Local energies for the quantum dimer model on a graph of eight sites and 21 bonds

The bonds ⟨ij⟩ are 1–2, 1–3, 1–4, 2–3, 2–4, 2–5, 2–6, 2–7, 3–4, 3–5, 3–7, 3–8, 4–6, 4–7, 4–8, 5–6, 5–7, 5–8, 6–7, 6–8, 7–8. The states are the coverings of all sites by disjoint bonds. Each way of re-pairing two dimers has amplitude −t, and adds v to the energy of the covering that allows it. Enclose the lowest eigenvalue E₀ for
  (a) t = 1; v = −4
  (b) t = 1; v = 3
  (c) t = 1; v = −1

Bounds are rounded outwards (lower ones down, upper ones up). Percentages come from the rounded numbers as printed.

(a) No off-diagonal element is positive, so by Perron–Frobenius some ground state is nonnegative and has every symmetry. Up to the site permutations (2 3 4)(5 8 6) and (2 3)(6 8), the amplitudes (with their weights) are ψ₁ on [1–2 3–4 5–6 7–8] (3), ψ₂ on [1–2 3–4 5–7 6–8] (6), ψ₃ on [1–2 3–5 4–6 7–8] (3), ψ₄ on [1–2 3–5 4–7 6–8] (6), ψ₅ on [1–2 3–5 4–8 6–7] (6), ψ₆ on [1–2 3–7 4–8 5–6] (6). The weight w counts the configurations that share an amplitude. H is symmetric for the squared norm Σ wψ², and ⟨H⟩ = Σ wψ(Hψ)/Σ wψ². On the amplitudes, H acts as
  (Hψ)₁ = −28ψ₁ − 4ψ₂ − ψ₃ − 2ψ₆
  (Hψ)₂ = −2ψ₁ − 26ψ₂ − ψ₄ − ψ₅
  (Hψ)₃ = −ψ₁ − 28ψ₃ − 2ψ₄ − 4ψ₅
  (Hψ)₄ = −ψ₂ − ψ₃ − 25ψ₄ − ψ₅ − 2ψ₆
  (Hψ)₅ = −ψ₂ − 2ψ₃ − ψ₄ − 20ψ₅ − ψ₆
  (Hψ)₆ = −ψ₁ − 2ψ₄ − ψ₅ − 21ψ₆
The row sums are −35, −30, −35, −30, −25, −25, so E₀ ≥ −35 (Gershgorin).

For any positive ψ, the lowest level is a weighted average of the entry-by-entry ratios Hψ/ψ, as the overlap of ψ with that nonnegative ground state shows. So the least ratio is a lower bound (Barta), while ⟨H⟩ is an upper bound. ψ = (6, 3, 6, 3, 2, 2) gives Hψ = (−190, −95, −188, −90, −60, −56), with ratios of about −31.67, −31.67, −31.33, −30, −30, −28. The least gives E₀ ≥ −95/3 ≥ −31.6667, and ⟨H⟩ = (−3420 − 1710 − 3384 − 1620 − 720 − 672)/(108 + 54 + 108 + 54 + 24 + 24) = −1921/62 ≤ −30.9838.

ψ = (16, 8, 13, 5, 4, 3) gives Hψ = (−499, −249, −406, −156, −122, −93), with ratios of about −31.19, −31.125, −31.23, −31.2, −30.5, −31. The least gives E₀ ≥ −406/13 ≥ −31.2308, and ⟨H⟩ = (−23952 − 11952 − 15834 − 4680 − 2928 − 1674)/(768 + 384 + 507 + 150 + 96 + 54) ≤ −31.1485.

ψ = (85, 42, 69, 27, 20, 16) gives Hψ = (−2649, −1309, −2151, −838, −623, −495), with ratios of about −31.16, −31.17, −31.17, −31.04, −31.15, −30.94. The least gives E₀ ≥ −717/23 ≥ −31.1740, and ⟨H⟩ = (−675495 − 329868 − 445257 − 135756 − 74760 − 47520)/(21675 + 10584 + 14283 + 4374 + 2400 + 1536) ≤ −31.1502.

Hence −31.1740 ≤ E₀ ≤ −31.1502, a gap of 0.76% of the trial energy's depth below the best unsymmetrized configuration (at −28). Numerically (uncertified) E₀ ≈ −31.1507, so the lower bound has 98% of the slack.

(b) Now
  (Hψ)₁ = 21ψ₁ − 4ψ₂ − ψ₃ − 2ψ₆
  (Hψ)₂ = −2ψ₁ + 16ψ₂ − ψ₄ − ψ₅
  (Hψ)₃ = −ψ₁ + 21ψ₃ − 2ψ₄ − 4ψ₅
  (Hψ)₄ = −ψ₂ − ψ₃ + 17ψ₄ − ψ₅ − 2ψ₆
  (Hψ)₅ = −ψ₂ − 2ψ₃ − ψ₄ + 15ψ₅ − ψ₆
  (Hψ)₆ = −ψ₁ − 2ψ₄ − ψ₅ + 14ψ₆
The row sums are 14, 12, 14, 12, 10, 10, so E₀ ≥ 10.

ψ = (3, 3, 4, 4, 5, 5) gives Hψ = (37, 33, 53, 46, 55, 54), with ratios of about 12.33, 11, 13.25, 11.5, 11, 10.8. The least gives E₀ ≥ 54/5 = 10.8, and ⟨H⟩ = (333 + 594 + 636 + 1104 + 1650 + 1620)/(27 + 54 + 48 + 96 + 150 + 150) = 1979/175 ≤ 11.3086.

ψ = (10, 11, 12, 14, 18, 20) gives Hψ = (114, 124, 142, 157, 201, 224), with ratios of about 11.4, 11.27, 11.83, 11.21, 11.17, 11.2. The least gives E₀ ≥ 67/6 ≥ 11.1666, and ⟨H⟩ = (3420 + 8184 + 5112 + 13188 + 21708 + 26880)/(300 + 726 + 432 + 1176 + 1944 + 2400) ≤ 11.2485.

ψ = (40, 44, 46, 57, 73, 82) gives Hψ = (454, 494, 520, 642, 820, 921), with ratios of about 11.35, 11.23, 11.30, 11.26, 11.23, 11.23. The least gives E₀ ≥ 247/22 ≥ 11.2272, and ⟨H⟩ = (54480 + 130416 + 71760 + 219564 + 359160 + 453132)/(4800 + 11616 + 6348 + 19494 + 31974 + 40344) ≤ 11.2460.

Hence 11.2272 ≤ E₀ ≤ 11.2460, a gap of 0.50% of the trial energy's depth below the best unsymmetrized configuration (at 15). Numerically E₀ ≈ 11.2458, so the lower bound has 99% of the slack.

(c) Now
  (Hψ)₁ = −7ψ₁ − 4ψ₂ − ψ₃ − 2ψ₆
  (Hψ)₂ = −2ψ₁ − 8ψ₂ − ψ₄ − ψ₅
  (Hψ)₃ = −ψ₁ − 7ψ₃ − 2ψ₄ − 4ψ₅
  (Hψ)₄ = −ψ₂ − ψ₃ − 7ψ₄ − ψ₅ − 2ψ₆
  (Hψ)₅ = −ψ₂ − 2ψ₃ − ψ₄ − 5ψ₅ − ψ₆
  (Hψ)₆ = −ψ₁ − 2ψ₄ − ψ₅ − 6ψ₆
The row sums are −14, −12, −14, −12, −10, −10, so E₀ ≥ −14.

ψ = (6, 5, 5, 4, 3, 3) gives Hψ = (−73, −59, −61, −47, −37, −35), with ratios of about −12.17, −11.8, −12.2, −11.75, −12.33, −11.67. The least gives E₀ ≥ −37/3 ≥ −12.3334, and ⟨H⟩ = (−1314 − 1770 − 915 − 1128 − 666 − 630)/(108 + 150 + 75 + 96 + 54 + 54) = −2141/179 ≤ −11.9608.

ψ = (19, 15, 17, 12, 10, 9) gives Hψ = (−228, −180, −202, −144, −120, −107), with ratios of about −12, −12, −11.88, −12, −12, −11.89. The least gives E₀ ≥ −12, and ⟨H⟩ = (−12996 − 16200 − 10302 − 10368 − 7200 − 5778)/(1083 + 1350 + 867 + 864 + 600 + 486) ≤ −11.9702.

ψ = (86, 68, 76, 54, 45, 40) gives Hψ = (−1030, −815, −906, −647, −539, −479), with ratios of about −11.98, −11.99, −11.92, −11.98, −11.98, −11.975. The least gives E₀ ≥ −815/68 ≥ −11.9853, and ⟨H⟩ = (−265740 − 332520 − 206568 − 209628 − 145530 − 114960)/(22188 + 27744 + 17328 + 17496 + 12150 + 9600) ≤ −11.9706.

Hence −11.9853 ≤ E₀ ≤ −11.9706, a gap of 0.30% of the trial energy's depth below the best unsymmetrized configuration (at −7). Numerically E₀ ≈ −11.9708, so the lower bound has 99% of the slack.